The order of the low levels of LiHe₂H⁶⁺ (triangle with a long tail, R = 1.25 bohr)

Two electrons move in the continuum around fixed nuclei: He(1), He(2) and H form an equilateral triangle of side R, and Li is a distance 2R beyond H, on the line from the triangle's centre, where R = 1.25. In atomic units Ĥ = h₁ + h₂ + 1/r₁₂, with h = −∇²/2 − 2/r_He(1) − 2/r_He(2) − 1/r_H − 3/r_Li. Energies omit the nuclear repulsion, 2·2/1.25 + 4/1.25 + 3/2.5 + 2·6/3.6366 ≈ 10.900. The point group is C2v, with He(1) at (0, 0.63, −1.48), He(2) at (0, −0.63, −1.48), H at (0, 0, −0.40) and Li at (0, 0, 2.10). Levels are numbered 1¹A₁, 2¹A₁, … in each sector. How much of their order can be proved?

Bounds are rounded outwards (lower ones down, upper ones up). Gaps come from the printed numbers.

The states of h below −1.97 are counted by the eigenvalues above 1 of its Birman–Schwinger kernel. Expanding that in 1540 Sturmians, with a bound on the rest, shows that eigenvalue number 17 is at most 0.957, so there are only 16: 8×a₁ + 4×b₂ + 3×b₁ + a₂. Gaussian orbitals |i⟩ approximate those, and 3×b₁ + 5×a₁ + a₂ + 2×b₂ more allow for correlation. Bounds on their residuals prove h ≥ Σ eᵢ|i⟩⟨i| − 1.97(1 − P), where P projects on all 27. These are the main ones used below, with their radius about the centre of charge, their mean inverse distance from each kind of centre (which shows where they sit) and their e:

orbital | √⟨r²⟩ | ⟨1/r_He(1)⟩ | ⟨1/r_H⟩ | ⟨1/r_Li⟩ | e
1a₁ | 2.15 | 0.28 | 0.41 | 2.99 | −6.010
2a₁ | 1.57 | 1.47 | 1.00 | 0.29 | −5.735
1b₂ | 1.76 | 1.50 | 0.77 | 0.28 | −4.349
3a₁ | 1.35 | 0.78 | 1.32 | 0.44 | −3.835
1b₁ | 1.8 | 0.73 | 0.74 | 0.32 | −3.157
4a₁ | 2.0 | 0.55 | 0.72 | 0.61 | −2.855

Without repulsion a configuration has its bare energy, the sum of its e. A state with an electron outside P is only known to lie above −6.010 − 1.97 = −7.980, a ceiling on every bound from these orbitals. Bazley's projection restores part of the repulsion: by Cauchy–Schwarz, 1/r₁₂ is at least the operator that is (Q r₁₂ Q)⁻¹ on a set Q of configurations and 0 elsewhere, so that replacement lowers every level. Here Q holds all 729 products, and the true Ĥ in the same space gives upper bounds (12 s). Each gap is relative to the level's distance below the one-electron ion at −6.007.

level | leading configuration (uncertified) | its bare energy | lower | upper | gap
1¹A₁ | 1a₁ 2a₁ over 99% | −6.010 − 5.735 = −11.745 | −11.453 | −11.444 | 0.17%
1³A₁ | 1a₁ 2a₁ over 99% | −6.010 − 5.735 = −11.745 | −11.453 | −11.444 | 0.17%
2¹A₁ | (2a₁)² 97% | −5.735 − 5.735 = −11.470 | −10.485 | −10.374 | 2.5%
3¹A₁ | (1a₁)² 95% | −6.010 − 6.010 = −12.020 | −10.451 | −10.288 | 3.8%
1¹B₂ | 1a₁ 1b₂ over 99% | −6.010 − 4.349 = −10.359 | −10.079 | −10.069 | 0.25%
1³B₂ | 1a₁ 1b₂ over 99% | −6.010 − 4.349 = −10.359 | −10.079 | −10.069 | 0.25%
2³A₁ | 1a₁ 3a₁ 98% | −6.010 − 3.835 = −9.845 | −9.445 | −9.436 | 0.26%
4¹A₁ | 1a₁ 3a₁ 96% | −6.010 − 3.835 = −9.845 | −9.433 | −9.417 | 0.47%
2³B₂ | 2a₁ 1b₂ 99% | −5.735 − 4.349 = −10.084 | −9.380 | −9.346 | 1.0%
2¹B₂ | 2a₁ 1b₂ 94% | −5.735 − 4.349 = −10.084 | −8.983 | −8.829 | 5.5%
3³A₁ | 2a₁ 3a₁ 97% | −5.735 − 3.835 = −9.570 | −8.956 | −8.932 | 0.82%
1¹B₁ | 1a₁ 1b₁ 98% | −6.010 − 3.157 = −9.167 | −8.861 | −8.854 | 0.25%
1³B₁ | 1a₁ 1b₁ 98% | −6.010 − 3.157 = −9.167 | −8.861 | −8.854 | 0.25%
5¹A₁ | 2a₁ 3a₁ 90% | −5.735 − 3.835 = −9.570 | −8.831 | −8.775 | 2.0%
4³A₁ | 1a₁ 4a₁ 79% | −6.010 − 2.855 = −8.865 | −8.445 | −8.434 | 0.45%

The same calculation puts every other level at −8.425 or above, so exactly 8·1 + 7·3 = 29 states lie lower, counting each level's spin and spatial degeneracy. The proved order is {1¹A₁, 1³A₁} < {2¹A₁, 3¹A₁} < {1¹B₂, 1³B₂} < 2³A₁ < 4¹A₁ < 2³B₂ < {2¹B₂, 3³A₁, 1¹B₁, 1³B₁, 5¹A₁} < 4³A₁, with chains of overlapping enclosures in braces. Within braces, 3³A₁ lies below 1¹B₁ and 1³B₁; 1¹B₁ and 1³B₁ lie below 5¹A₁. Repulsion puts 1³B₁ below 5¹A₁, although 1a₁ 1b₁ starts 0.403 above 2a₁ 3a₁.

Separate Temple–Lehmann bounds with correlated Gaussians narrow 1¹A₁ to [−11.4453170, −11.4452693], 1³A₁ to [−11.4450857, −11.4450656], 2¹A₁ to [−10.38289, −10.38256], 3¹A₁ to [−10.30634, −10.30607] and 1³B₂ to [−10.069964, −10.069858]. That sharpens the order to 1¹A₁ < 1³A₁ < 2¹A₁ < 3¹A₁ < {1¹B₂, 1³B₂} < 2³A₁ < 4¹A₁ < 2³B₂ < {2¹B₂, 3³A₁, 1¹B₁, 1³B₁, 5¹A₁} < 4³A₁. Within braces, 3³A₁ lies below 1¹B₁ and 1³B₁; 1¹B₁ and 1³B₁ lie below 5¹A₁.

Where one configuration makes up at least half of both a triplet and a singlet of the same symmetry, the best of these enclosures test Hund's rule. The means are those of the pure configuration in each spin:

configuration | levels | ⟨r₁₂⟩ | ⟨1/r₁₂⟩ | singlet − triplet | lower level
1a₁ 2a₁ | 1³A₁, 1¹A₁ | 3.50, 3.50 | 0.294, 0.298 | [−0.0002514, −0.0001836] | singlet
1a₁ 1b₂ | 1³B₂, 1¹B₂ | 3.63, 3.63 | 0.283, 0.283 | [−0.009142, 0.000964] | undecided
1a₁ 3a₁ | 2³A₁, 4¹A₁ | 2.73, 2.71 | 0.418, 0.440 | [0.003, 0.028] | triplet
2a₁ 1b₂ | 2³B₂, 2¹B₂ | 1.52, 0.998 | 0.747, 1.36 | [0.363, 0.551] | triplet
2a₁ 3a₁ | 3³A₁, 5¹A₁ | 1.76, 1.50 | 0.661, 0.896 | [0.101, 0.181] | triplet
1a₁ 1b₁ | 1³B₁, 1¹B₁ | 3.39, 3.38 | 0.317, 0.320 | [−0.007, 0.007] | undecided